Closed-form bounds for a benzenoid C₃₄H₂₀ hydrocarbon of eight rings in the Hubbard model

The molecule is C₃₄H₂₀, with the SMILES c1ccc2c(c1)ccc1c2ccc2c3ccccc3c3c4ccccc4c4ccccc4c3c12. Its 34 carbons, numbered in that order, have one π orbital each, and the 41 bonds are 1–2–3–4–5–6, 7–8–…–34, 1–6, 4–10, 5–7, 9–34, 13–34, 14–19, 20–33, 21–26 and 27–32. The Hamiltonian is H = −t Σ hᵢⱼ + U Σ nᵢ↑nᵢ↓, where hᵢⱼ = Σσ (c†ᵢσ cⱼσ + h.c.) hops along a bond. Here t = 1 and U = 3, so energies are in units of t.

We bracket E₀, the lowest energy of this finite lattice model with 34 π electrons, from the bond graph and its spectrum. Working figures are rounded, while bounds come from interval arithmetic.

Bounds are rounded outwards (lower ones down, upper ones up), and working figures to the nearest. Gaps and percentages come from the printed bounds.

The graph is bipartite, with the 17 atoms 1, 3, 5, 8, 10, 12, 14, 16, 18, 20, 22, 24, 26, 28, 30, 32 and 34 on one sublattice and 17 on the other, so by Lieb's theorem the ground state has spin 0. Its adjacency matrix A has no zero eigenvalues, and the eigenvalues are ±x, where y = x² solves y¹⁷ − 41y¹⁶ + 758y¹⁵ − … − 3844 = 0. So x = 2.6502, 2.4152, 2.2344, 2.0145, 1.8916, 1.6696, 1.5435, 1.4142, 1.3123, 1.2768, 1.1058, 1 (twice), 0.8021, 0.6959, 0.6550 and 0.4608. Dropping the repulsion gives E₀ ≥ −2Σx ≥ −48.284.

At half filling the repulsion equals 1.5Σ(nᵢ − 1)². Shared equally among each atom's bonds, it leaves 41 dimers, whose lowest states are singlets at w/2 − √(w²/4 + 4), with w the mean of 3/degree over the two ends.

degrees | bonds | w | energy ≥
2 and 2 | 14 | 3/2 | −1.3861
2 and 3 | 12 | 5/4 | −1.4704
3 and 3 | 15 | 1 | −1.5616

These add up to −60.4742, worse than dropping the repulsion. Give each atom all of its repulsion and half of each hop. Its d neighbours act as one orbital with hopping √d/2, so that star's lowest energy is 0.75 − √(0.5625 + d). With 20 of degree 2 and 14 of degree 3, E₀ ≥ −20×0.8508 − 14×1.1375 = −32.9410.

Langer and Mattis's bound splits H − 25.5 by spin, into two copies of Tσ + 0.75Σsᵢ(nᵢσ − ½), where Tσ is one spin's hopping and sᵢ = 2nᵢ,−σ − 1 = ±1 is conserved. With s the diagonal matrix of those signs, each is at least −½tr√(A² + 0.5625 − 0.75(As + sA)). Changing sign on one sublattice reverses only the last term, so by concavity it can be dropped:
E₀ ≥ 25.5 − tr√(A² + 0.5625) ≈ 25.5 − 2(2.7543 + 2.5290 + 2.3569 + 2.1496 + 2.0349 + 1.8303 + 1.7161 + 1.6008 + 1.5115 + 1.4808 + 1.3361 + 2×1.2500 + 1.0981 + 1.0231 + 0.9958 + 0.8802) = −30.0950, and the certified bound is E₀ ≥ −30.095.

For upper bounds, let the two spins fill the negative levels of −A with opposite staggered potentials ±Δ. At Δ = 0.8, with ω = √(x² + Δ²), each eigenvalue ±x contributes −x²/ω to the hopping energy and Δ/ω to the total staggered moment.

x | eigenvalues | ω | x²/ω | Δ/ω
2.6502 | 2 | 2.768 | 2.537 | 0.289
2.4152 | 2 | 2.544 | 2.293 | 0.314
2.2344 | 2 | 2.373 | 2.104 | 0.337
2.0145 | 2 | 2.168 | 1.872 | 0.369
1.8916 | 2 | 2.054 | 1.742 | 0.389
1.6696 | 2 | 1.851 | 1.506 | 0.432
1.5435 | 2 | 1.739 | 1.370 | 0.460
1.4142 | 2 | 1.625 | 1.231 | 0.492
1.3123 | 2 | 1.537 | 1.120 | 0.520
1.2768 | 2 | 1.507 | 1.082 | 0.531
1.1058 | 2 | 1.365 | 0.896 | 0.586
1.0000 | 4 | 1.281 | 0.781 | 0.625
0.8021 | 2 | 1.133 | 0.568 | 0.706
0.6959 | 2 | 1.060 | 0.457 | 0.755
0.6550 | 2 | 1.034 | 0.415 | 0.774
0.4608 | 2 | 0.923 | 0.230 | 0.867

The hopping energy is −41.970, and the moment per atom is m = 0.5336. Each atom's double occupancy is (1 − mᵢ²)/4, and uneven moments only lower the total, so this spin-density wave's repulsion is at most 25.5(1 − m²) ≈ 18.239, and E₀ ≤ −23.730. A self-consistent unrestricted determinant reaches −23.772, with |n↑ − n↓| = 0.60 (7), 0.59 (6, 8, 11, 12), 0.58 (3, 15, 18, 22, 25, 28, 31), 0.57 (2), 0.56 (1, 16, 17, 23, 24, 29, 30), 0.49 (20, 33), 0.48 (34), 0.47 (4, 9, 10, 13, 14, 21, 26, 27, 32) and 0.46 (5, 19) on the atoms in brackets.

The free determinant Φ can also be mixed with Σ(nᵢ↑ − ½)(nᵢ↓ − ½)Φ. Φ's bond orders pᵢⱼ = (sign A)ᵢⱼ run from 0.442 on 26–27 to 0.761 on 7–8. Before rounding, they have Σp⁴ = 5.691 over all pairs and Σp³ = 8.896 over bonds. By Wick's theorem the new state has norm² v = (34 + 2×5.691)/16 = 2.836, and lies (48.284 + 2×8.896)/(4v) = 5.825 above Φ. This two-state mixture has about −22.784 + 2.9125 − √(2.9125² + 9v), and gives E₀ ≤ −25.703.

A product of singlets puts the six-electron ground state on the hexagons {1, 2, 3, 4, 5, 6}, {9, 10, 11, 12, 13, 34}, {14, 15, 16, 17, 18, 19}, {21, 22, 23, 24, 25, 26} and {27, 28, 29, 30, 31, 32} (at most −4.4333 each) and the two-electron one on 7–8 and 20–33 (1.5 − √6.25 = −1.0000 each). The other nine bonds average to zero, so E₀ ≤ −24.166.

With the two-state mixture, −30.095 ≤ E₀ ≤ −25.703, a gap of 17% of that state's binding energy from separate atoms. The ground state is also a trial state at any other U′, with energy E₀ + (U′ − 3)D, where D = Σ⟨nᵢ↑nᵢ↓⟩. Langer and Mattis's bound is −44.268 at U′ = 0.5 and −17.979 at U′ = 7.5, so (−17.979 + 25.703)/4.5 ≤ D ≤ (−25.703 + 44.268)/2.5. The mean double occupancy D/34 therefore lies between 0.050 and 0.219.